Weighted clusters for a compass–Γ-type model on the kagome lattice with fully connected hexagons, K = (1, 1, 1), Γ = −0.3

Spins 1/2 with Pauli matrices σ = (X, Y, Z) sit on the infinite kagome lattice with fully connected hexagons. Its 2D cell has three sites (A1 to A3), and A2(0,1) is A2 shifted by (0,1) cells. Each cell's 15 bonds form three symmetry classes:
class 1, K₁ = 1: x-bonds A1–A2(0,1), A1–A3(−1,1), A2–A3(−1,0); y-bonds A1–A2, A1–A3, A2–A3 (making a connected net)
class 2, K₂ = 1: x-bonds A1–A2(1,0), A1–A3(0,1), A2–A3(−1,1); y-bonds A1–A2(−1,1), A1–A3(−1,0), A2–A3(0,−1) (second neighbours, making separate nets)
class 3, K₃ = 1: z-bonds A1–A1(1,0), A2–A2(1,−1), A3–A3(0,1) (diameters of the hexagons, making chains)
H = Σ K σᵞᵢσᵞⱼ + Γ Σ (σᵅᵢσᵝⱼ + σᵝᵢσᵅⱼ) counts each bond once, with Γ = −0.3. Here γ is the bond's own axis, and α and β are the other two. Bound the ground-state energy per site, e.

Bounds are rounded outwards (lower ones down, upper ones up). Unless stated otherwise, gaps and percentages come from the printed numbers.

Let k₁, k₂, k₃ be the means of ⟨σᵞσᵞ⟩ over each class and g₁, g₂, g₃ those of ⟨σᵅσᵝ + σᵝσᵅ⟩ over each class. Then e = 2k₁ + 2k₂ + k₃ − 0.6 g₁ − 0.6 g₂ − 0.3 g₃. A symmetry that permutes the bonds' axes permutes X, Y and Z with them, by a rotation that includes time reversal if the permutation is odd. One bond is diagonal in Bell states, with levels −1, −1, 1.6, 0.4. Term by term, e ≥ −5 × 1 = −5.0000.

Any state bounds e from above. These repeat a unit along the given cell vectors, perhaps with commuting or disjoint gates on top, so that interval arithmetic can evaluate them on the infinite lattice.
optimized unit | repeated by | e ≤
twelve unentangled spins | (2,0) (0,2) | −1.3392
twelve spins with 60 commuting gates exp(−iθSᶻSᶻ), one a bond, in local axes | (2,0) (0,2) | −1.4636
one 16-site and one 8-site cluster | (2,0) (2,−4) | −1.4295
one 16-site and one 8-site cluster joined by six 4-site gates | (2,0) (2,−4) | −1.4631

For Anderson's cluster bound, spread one cell's total couplings, 6 for k₁, 6 for k₂, 3 for k₃, −1.8 for g₁, −1.8 for g₂ and −0.9 for g₃, over the matching terms in a cluster, to make an operator W. Averaged over its symmetry copies, ⟨W⟩ = 3e in the ground state, so e ≥ λ/3 for its lowest eigenvalue λ. The weights can be tuned, and other terms added with weights that cancel over equivalent places, since neither changes that average. These are five of 38 clusters tried with tuned weights, each the best trade-off of bound and simplicity in its size range, except II, picked as a weaker contrast:
I, a tetrahedron with one of its 20 neighbours: A1, A3, A2(1,0), A3(0,1), A1(1,−1)
II, a class-1 triangle with three of its twelve neighbours: A1, A2(0,1), A3(−1,1), A1(−1,0), A2(1,0), A3(−1,2)
III, a 6-site simplex with one of its 24 neighbours: A1, A3, A1(1,0), A2(1,0), A2(0,1), A3(0,1), A1(0,1)
IV, a 6-site simplex with two of its 24 neighbours: A1, A3, A1(1,0), A2(1,0), A2(0,1), A3(0,1), A1(0,1), A2(1,1)
V, a tetrahedron with six of its 20 neighbours: A1, A3, A1(1,0), A3(0,1), A2(1,0), A2(0,1), A1(0,1), A1(1,−1), A2, A2(1,1)

The table has certified lower bounds on e, with the number of free weights in brackets. The gap is from a row's best bound to the best trial state's energy, relative to that energy's magnitude, 1.4636.
cluster | sites | bonds by class | equal weights | tuned weights | added pair terms | added four-site terms | gap | seconds
I | 5 | 4+3+1 | −2.4451 | −2.2158 (10) | −2.0737 (56) | none free | 42% | 0.7
II | 6 | 3+3+3 | −2.8765 | none free | −2.7441 (3) | none free | 87% | 0.1
III | 7 | 8+6+3 | −2.0437 | −1.9529 (28) | −1.8950 (149) | not run | 29% | 5
IV | 8 | 10+7+3 | −2.1370 | −1.9088 (34) | −1.8480 (215) | not run | 26% | 15
V | 10 | 14+8+3 | −2.1802 | −1.8691 (22) | not run | not run | 28% | 8
On IV, tuned weights close 34% of the gap from −2.1370 and added pair terms 9.0%. The 5 sites of I beat the 6 of II by 0.6704.

Number the sites of I from 1 to 5. Each row's terms share its weight evenly.
for | terms | equal weight | mean in a ground state of that W | tuned weight
k₁ | 1–2 | 1.5 | −0.386 | 0.64
k₁ | 2–3 | 1.5 | −0.017 | 2.06
k₁ | 2–5 | 1.5 | 0.019 | 1.98
k₁ | 3–5 | 1.5 | −0.945 | 1.32
k₂ | 1–3 | 2 | −0.803 | 1.73
k₂ | 1–4 | 2 | 0.026 | 2.21
k₂ | 3–4 | 2 | −0.183 | 2.06
k₃ | 2–4 | 3 | −0.911 | 3
g₁ | 1–2 | −0.45 | 0.572 | −0.14
g₁ | 2–3 | −0.45 | 0.083 | −0.81
g₁ | 2–5 | −0.45 | 0.280 | −0.48
g₁ | 3–5 | −0.45 | 0.0002 | −0.37
g₂ | 1–3 | −0.6 | 0.003 | −0.58
g₂ | 1–4 | −0.6 | 0.267 | −0.44
g₂ | 3–4 | −0.6 | 0.086 | −0.78
g₃ | 2–4 | −0.9 | 0.058 | −0.9
Equal weights let k₁ be −0.945 on 3–5 but 0.019 on the equivalent 2–5. Tuning gives these two terms the weights 1.3 and 2.0, and both means become −0.267 in a mixture of the tuned W's lowest states. With these rounded weights, interval Cholesky factorization proves W ≥ −6.6473, so e ≥ −2.2158.

That optimum still tells apart operators that the lattice makes equivalent. Added terms equalize the sets (a), (b) and (c) in turn, each the best of up to four tried, using seven of the 46 further free weights.
set | added terms | mean just before its turn | weight
(a) | Z₁X₃ | −0.126 | −0.06
(a) | X₁Z₄ | −0.195 | −0.13
(a) | Z₃X₄ | 0.393 | 0.19
(b) | Y₁Z₃ | −0.287 | −0.22
(b) | Z₁Y₄ | 0.197 | 0.25
(b) | Y₃Z₄ | −0.020 | −0.03
(c) | Y₁Z₂ | −0.258 | −0.32
(c) | X₂Z₃ | 0.124 | 0.18
(c) | Z₂X₅ | 0.125 | 0.14
(c) | X₃Z₅ | −0.090 | 0
The 16 earlier weights are now 0.84, 2.09, 1.84, 1.23, 1.65, 2.28, 2.07, 3, −0.41, −0.97, −0.3, −0.12, −0.3, −0.62, −0.88, −0.9. With this rounding, W ≥ −6.4428, so e ≥ −2.1476, a gain of 0.0682. With unrounded weights, the three steps bring 52%, 20% and 28% of the gain. The table's −2.0737 comes from a separate certificate, with all 56 free weights tuned to seven decimals.

The best lower bound is the table's entry for IV with added pair terms, whose certificate isn't printed. So −1.8480 ≤ e ≤ −1.4636, which is 0.1244 to 0.5088 below the unentangled state's −1.3392.
uncertified mean | optimum of cluster IV | best trial state | difference × coefficient in e
k₁ | −0.2552 | −0.2608 | −0.0112
k₂ | −0.2801 | −0.2607 | 0.0388
k₃ | −0.5503 | −0.1135 | 0.4368
g₁ | 0.1885 | 0.0572 | 0.0788
g₂ | 0.0877 | 0.0567 | 0.0186
g₃ | 0.2047 | 0.7964 | −0.1775
The last column adds up to 0.3843, which differs from cluster IV's gap of 0.3844 owing to rounding.

Retuning cluster IV, without added terms, at other values of Γ gives these bounds, beside some of its uncertified means:
Γ | e ≥ | g₁ | g₂ | g₃
−0.9 | −3.0056 | 0.43 | 0.74 | 1.08
−0.7 | −2.4156 | 0.28 | 0.48 | 0.81
−0.5 | −2.0899 | 0.24 | 0.16 | 0.27
−0.1 | −1.7803 | 0.13 | 0.04 | 0.10
0.1 | −1.7880 | −0.18 | −0.07 | −0.17
0.5 | −2.3000 | −0.44 | −0.15 | −0.45
Used as a trial state at another Γ, the original ground state has energy e + (2g₁ + 2g₂ + g₃)(Γ + 0.3), which can't be below that row's bound. Since e ≤ −1.4636, Γ = 0.1 gives 2g₁ + 2g₂ + g₃ ≥ (−1.7880 + 1.4636)/0.4 ≥ −0.811 and Γ = −0.7 gives 2g₁ + 2g₂ + g₃ ≤ (−2.4156 + 1.4636)/(−0.4) ≤ 2.380.